Metropolis dynamics of an Ising chain with second-neighbour coupling

Each site of an infinite chain has a spin + or −. A configuration's weight has a factor 4 for each pair of equal neighbours and 2/3 for each equal pair at distance 2. Each site flips at the rate min(1, new weight/old weight). Bound the generator's gap Δ in equilibrium.

All bounds are rounded outwards (lower ones down, upper ones up), and net rates and the certificate's g − Σa are rounded down. The percentage width comes from the printed bounds.

Minus the generator is H = Σhᵢ, where hᵢ flips site i (the dot), and is a projector times the sum g of its two rates:
context | + → − | − → + | g
++·++ | 9/64 | 1 | 73/64
++·+− −+·++ | 1/16 | 1 | 17/16
++·−+ +−·++ | 1 | 4/9 | 13/9
++·−− +−·+− −+·−+ −−·++ | 1 | 1 | 2
+−·−+ | 1 | 1/36 | 37/36
+−·−− −−·−+ | 1 | 1/16 | 17/16
−+·+− | 1/36 | 1 | 37/36
−+·−− −−·+− | 4/9 | 1 | 13/9
−−·−− | 1 | 9/64 | 73/64

Path coupling gives Δ ≥ κ if a one-site difference between two copies always heals faster, by κ, than it spreads. It spreads to a neighbour at the difference of that neighbour's two flip rates. The worst contexts, one for each net rate:
context | healing rate | spreading rates at offsets −2,−1,1,2 | net
++++·++++ | 73/64 | 5/64, 55/64, 55/64, 5/64 | −47/64
++−−·−++− | 17/16 | 5/9, 15/16, 0, 5/9 | −71/72
++−−·−−−+ | 73/64 | 5/9, 15/16, 55/64, 5/144 | −359/288
++++·++−− | 73/64 | 5/64, 55/64, 15/16, 5/9 | −743/576
++−−·−−++ | 73/64 | 5/9, 15/16, 15/16, 5/9 | −1.85
So it fails.

On 2 free sites (in parentheses) between fixed ones, the slowest blocks of H are
++(++,+−,−+,−−)++ (and 1 more with this spectrum): [[162,−81,−81,0], [−576,1152,0,−576], [−576,0,1152,−576], [0,−256,−256,512]]/576, characteristic polynomial x(x − 2)(288x² − 913x + 409), eigenvalues 0, 0.540, 2, 2.63
++(++,+−,−+,−−)+− (and 3 more with this spectrum): [[117,−36,−81,0], [−576,1152,0,−576], [−576,0,1152,−576], [0,−256,−576,832]]/576, characteristic polynomial x(x − 2)(576x² − 2101x + 1118), eigenvalues 0, 0.647, 2, 3.00
+−(++,+−,−+,−−)+− (and 1 more with this spectrum): [[37,−1,−36,0], [−36,72,0,−36], [−16,0,32,−16], [0,−1,−36,37]]/36, eigenvalues 0, 37/36, 16/9, 77/36
+−(++,+−,−+,−−)−+ (and 1 more with this spectrum): [[32,−16,−16,0], [−16,32,0,−16], [−16,0,32,−16], [0,−1,−1,2]]/16, characteristic polynomial x(x − 2)(8x² − 33x + 19), eigenvalues 0, (33 − √481)/16, 2, (33 + √481)/16

On 3 free sites, the slowest blocks of H are
++(+++,++−,+−+,+−−,−++,−+−,−−+,−−−)++ (and 1 more with this spectrum): [[243,−81,−81,0,−81,0,0,0], [−576,1188,0,−576,0,−36,0,0], [−576,0,1728,−576,0,0,−576,0], [0,−256,−256,1088,0,0,0,−576], [−576,0,0,0,1188,−36,−576,0], [0,−576,0,0,−576,1728,0,−576], [0,0,−256,0,−256,0,1088,−576], [0,0,0,−576,0,−16,−576,1168]]/576, eigenvalues 0, 0.460, 1.30, 2.11, 2.65, …
++(+++,++−,+−+,+−−,−++,−+−,−−+,−−−)+− (and 3 more with this spectrum): [[198,−36,−81,0,−81,0,0,0], [−576,1188,0,−576,0,−36,0,0], [−576,0,1728,−576,0,0,−576,0], [0,−256,−576,1408,0,0,0,−576], [−576,0,0,0,1168,−16,−576,0], [0,−576,0,0,−576,1728,0,−576], [0,0,−256,0,−256,0,768,−256], [0,0,0,−576,0,−16,−576,1168]]/576, eigenvalues 0, 0.484, 1.23, 2.08, 2.43, …

A short certificate, checked exactly, is M = 0.5{h₁,h₂} + 0.5{h₂,h₃} + {h₁,h₃} + ΣᵢΣ_P aᵢ(P) g(P) Pᵢ ≥ 0, where h = Σg(P) P, with one projector P for each context:
context | g | a₁, a₂, a₃ | g − Σa
++·++, −−·−− | 73/64 | −0.08, 0.93, −0.08 | 0.370625
++·+−, −+·++, −−·−+ | 17/16 | 0, 0.6, 0.09 | 0.3725
++·−+, −−·+− | 13/9 | 0.63, 0.29, 0.15 | 0.374
++·−−, −−·++ | 2 | 0.4, 0.83, 0.4 | 0.37
+−·++, −+·−− | 13/9 | 0.15, 0.3, 0.62 | 0.374
+−·+−, −+·−+ | 2 | 0.5, 0.6, 0.53 | 0.37
+−·−+, −+·+− | 37/36 | 0.6, −0.5, 0.55 | 0.377
+−·−− | 17/16 | 0.01, 0.65, 0.03 | 0.3725
The anticommutators have total weight 1 at each distance up to 2, as in H², and farther terms commute and have products ≥ 0. So the translates of M add up to at most H² − 0.37H, and Δ ≥ 0.37.

The transfer matrix on ++, +−, −+, −− is [[8,3,0,0], [0,0,2,12], [12,2,0,0], [0,0,3,8]]/3. From (9x² − 18x + 20)(9x² − 30x − 20) = 0 its top eigenvalue is (5 + 3√5)/3, with left vector (1, 0.3090, 0.3090, 1) and right (1, 1.236, 1.236, 1). Unrounded, these give P(+++) = 0.2472, P(++−) = 0.1146, P(+−+) = 0.0236, P(+−−) = 0.1146, P(−++) = 0.1146, P(−+−) = 0.0236, P(−−+) = 0.1146, P(−−−) = 0.2472.

Upper bounds. A test function Σₓe^(ikx)uₓ gives Δ ≤ f/S, its Dirichlet form over its variance, per site. Below, [w] is 1 where the string w occurs and 0 elsewhere. For u = spin at k = 0, f sums probability × rate × |change|² over one direction of each move that contributes: +(−→+)+ 0.0236 × 1 × 4; ++(−→+)−+ 0.0301 × 4/9 × 4; ++(−→+)−− 0.0649 × 1 × 4; −+(−→+)− 0.0196 × 1 × 4; +−(−→+)++ 0.0301 × 4/9 × 4; +−(−→+)+− 0.00620 × 1 × 4; +−(−→+)−+ 0.0248 × 1/36 × 4; +−(−→+)−− 0.0535 × 1/16 × 4; −−(−→+)+ 0.0783 × 1 × 4; −−(−→+)−+ 0.0535 × 1/16 × 4; −−(−→+)−− 0.115 × 9/64 × 4. S is the Fourier sum of the covariances at all distances, and both come from unrounded values. The best few distinct bounds from each length of string, with k the best multiple of π/2 or π/3 for each u:
u | mean | covariance at distance 0, 1, … | k | S | f | Δ ≤
spin | 0 | 1.00, 0.447, 0.0833 | 0 | 1.95 | 0.972 | 0.499
[++] | 0.362 | 0.231, 0.116, 0.0380 | 0 | 0.525 | 0.290 | 0.553
[+−] | 0.138 | 0.119, −0.0191, −0.0151 | π/3 | 0.131 | 0.145 | 1.11
[+++] | 0.247 | 0.186, 0.108, 0.0543 | 0 | 0.539 | 0.330 | 0.613
[++−] | 0.115 | 0.101, −0.0131, −0.0131 | π/3 | 0.1203 | 0.1444 | 1.21
[++++] | 0.169 | 0.140, 0.0869, 0.0503, 0.0254 | 0 | 0.4789 | 0.3184 | 0.665
Optimizing u on 3, 4, 5, 7, 9 sites (4, 8, 16, 64, 256 parameters, 0.7 s) gives Δ ≤ 0.494, 0.473, 0.4660, 0.4644, 0.4644 at k = 0.

Lower bounds. Let εₘ be the least nonzero level of m consecutive terms with the worst fixed boundary. Terms more than 2 apart commute, so their products are ≥ 0, and ‖h‖ ≤ 2. Squaring the block and adding its translates, as Knabe did, then gives Δ ≥ (mεₘ − 2² × 2)/(m − 2), which no length below makes positive. More flexibly, a semidefinite program makes Σᵢⱼhᵢhⱼ/(m − |i − j|) − γΣhᵢ/m + Y⊗1 − 1⊗Y ≥ 0 on the block, where Y acts on the excited states of m − 1 terms, within each class of strings that they connect. Over all translates Y cancels and only distant products are missing, so H² ≥ γH and Δ ≥ γ.
m | largest matrix | εₘ ≥ | that boundary | unknowns in Y | γ | seconds
3 | 8 | 0.4597 | ++…++ | 96 | 0.397 | 0.1
4 | 16 | 0.4517 | ++…++ | 448 | 0.440 | 0.2
5 | 32 | 0.4544 | +−…−+ | 1920 | 0.4596 | 3
6 | 64 | 0.4587 | +−…−+ | – | not run | 0.06
7 | 128 | 0.4642 | +−…−+ | – | not run | 0.2
8 | 256 | 0.4671 | +−…−+ | – | not run | 0.8

What mattered at m = 5. Each version of that inequality is limited by a worst block state (uncertified), whose products at distance 0, 1, … add up to about the best γ, in units of its energy. With Y = 0 it has 3, 25, 44, 25, 3% of its energy on successive terms (averaged over degenerate states), whereas Y forces equal shares.
version | % of its energy in the leading contexts | products by distance | γ
Y = 0 | ++·++: 22, −−·−−: 22, ++·−−: 8, −−·++: 8, the rest: 40 | 1.400, −1.357, 0.237, 0.012, 0.001 | 0.292
no products beyond distance 2 | ++·++: 20.3, −−·−−: 20.3, ++·−−: 12.3, −−·++: 12.3, the rest: 34.8 | 1.453, −1.348, 0.313 | 0.418
full | ++·−−: 19.3, −−·++: 19.3, ++·++: 15.1, −−·−−: 15.1, the rest: 31.2 | 1.563, −1.423, 0.289, 0.021, 0.009 | 0.4596

So 0.4596 ≤ Δ ≤ 0.4644, a width of 1.0% of the upper bound.